Bounds from concavity in the Hubbard model on the ladder with unequal legs at n = 1

Spin-½ electrons move on an infinite one-dimensional lattice with sites A and B in each cell. Each cell's bonds, with the far end's cell offset in brackets, are of three types:
  α (one leg): A–A(1), with t = 1
  β (the other leg): B–B(1), with t = 0.3
  γ (rungs): A–B, with t = 0.25
Each site has three bonds.

  H = −Σ_bonds t T_ij + Σ_sites (U/2) q_i²,

with T_ij = Σ_σ (c†_iσ c_jσ + h.c.) and q_i = n_i − 1. Here U = 4. There is n = 1 electron per site, and e is the ground-state energy per site. Let x = 0.25 be the hopping on the γ bonds. What do energy bounds at other values of x prove about w = ⟨∂H/∂x⟩ per site, in any ground state at x = 0.25?

Bounds on e and w are rounded outwards (lower ones down, upper ones up). Gaps come from the printed numbers.

Here w = −0.5⟨T_ij on γ bonds⟩, averaged over equivalent terms. The ground state at x = 0.25 is a trial state at any other x, so e(x) ≤ e(0.25) + (x − 0.25)w. A lower bound at a larger x therefore limits w from below, and one at a smaller x from above.

Lower bounds come from Anderson's argument. In a symmetry-averaged state equivalent terms have equal means, so one cell of H has the same mean as any cluster operator h with the same total coefficient for each type of term. That mean is at least the lowest level of h over all particle numbers. The coefficients are optimized on the sites A0 B0 A1 B1, and then on A0 B0 A1 B1 A2 B2 A3 B3, there with T_ij and S_i·S_j allowed on further pairs (S_i the spin at i), in 6 s a point. Sites are named by position, so B1 is site B of cell 1. Upper bounds are from matrix-product states of bond dimension up to 56. The gap between the two is given relative to the energy that the upper bound gains over uncorrelated sites, filled at random so as to minimize just the on-site terms. These have energy 0.

At x = 0.25, with sites numbered from 1 as listed, the coefficients on four sites round to
  h = −T_13 − 0.3 T_24 − 0.25(T_12 + T_34)/2 + 2(q_1² + q_3²)/2 + 2(q_2² + q_4²)/2.
With 0, 1, 2, … electrons the lowest levels are about 4.00, 1.98, 0.54, −0.57, −1.408, −0.57, 0.54, 1.98, 4.00. The proved minimum gives e ≥ −1.4084/2 ≥ −0.705.

At x = 0.5, the coefficients on four sites round to
  h = −T_13 − 0.3 T_24 − 0.5(T_12 + T_34)/2 + 2(q_1² + q_3²)/2 + 2(q_2² + q_4²)/2.
The levels are about 4.00, 1.92, 0.34, −0.64, −1.429, −0.64, 0.34, 1.92, 4.00. The proved minimum gives e ≥ −1.4288/2 ≥ −0.715.

The table's other lower bounds, including all those on 8 sites, come from separate certificates that are not shown. Unless stated otherwise, what follows uses the better lower bound in each row.
x | lower bound, 4 sites | lower bound, 8 sites | upper bound | gap
0 | −0.702 | −0.375 | – | –
0.0625 | −0.702 | −0.375 | – | –
0.125 | −0.702 | −0.376 | −0.317 | 19%
0.1875 | −0.703 | −0.378 | – | –
0.25 | −0.705 | −0.381 | −0.324 | 18%
0.375 | −0.709 | −0.390 | – | –
0.5 | −0.715 | −0.405 | −0.357 | 13%
0.75 | −0.736 | −0.456 | – | –
1 | −0.779 | −0.551 | – | –

The chords from x = 0.25 are:
  to 0: w ≤ (−0.324 + 0.375)/0.25 ≤ 0.204
  to 0.0625: w ≤ (−0.324 + 0.375)/0.1875 ≤ 0.272
  to 0.125: w ≤ (−0.324 + 0.376)/0.125 ≤ 0.416
  to 0.1875: w ≤ (−0.324 + 0.378)/0.0625 ≤ 0.864
  to 0.375: w ≥ (−0.390 + 0.324)/0.125 ≥ −0.528
  to 0.5: w ≥ (−0.405 + 0.324)/0.25 ≥ −0.324
  to 0.75: w ≥ (−0.456 + 0.324)/0.5 ≥ −0.264
  to 1: w ≥ (−0.551 + 0.324)/0.75 ≥ −0.303
So −0.264 ≤ w ≤ 0.204, from x = 0.75 and 0. The trial state has −0.074 (uncertified). With four sites the range is −0.607 to 1.512. The short chord to 0.375 is not the best, and over so small a step the gap 0.057 amounts to 0.46 in w.

At x = 0.125 the best chords go to 0.75 and 0: w ≥ (−0.456 + 0.317)/0.625 ≥ −0.223 and w ≤ (−0.317 + 0.375)/0.125 ≤ 0.464, against −0.033 in the trial state.
At x = 0.5 the best chords go to 1 and 0: w ≥ (−0.551 + 0.357)/0.5 ≥ −0.388 and w ≤ (−0.357 + 0.375)/0.5 ≤ 0.036, against −0.193 in the trial state.
These two ranges overlap, so they do not prove that w changes at all. Concavity also fills in the table: e(0.3125) is at least the average of −0.381 and −0.390, so at least −0.386, and at most −0.324 + 0.0625 × (0.204) ≤ −0.311.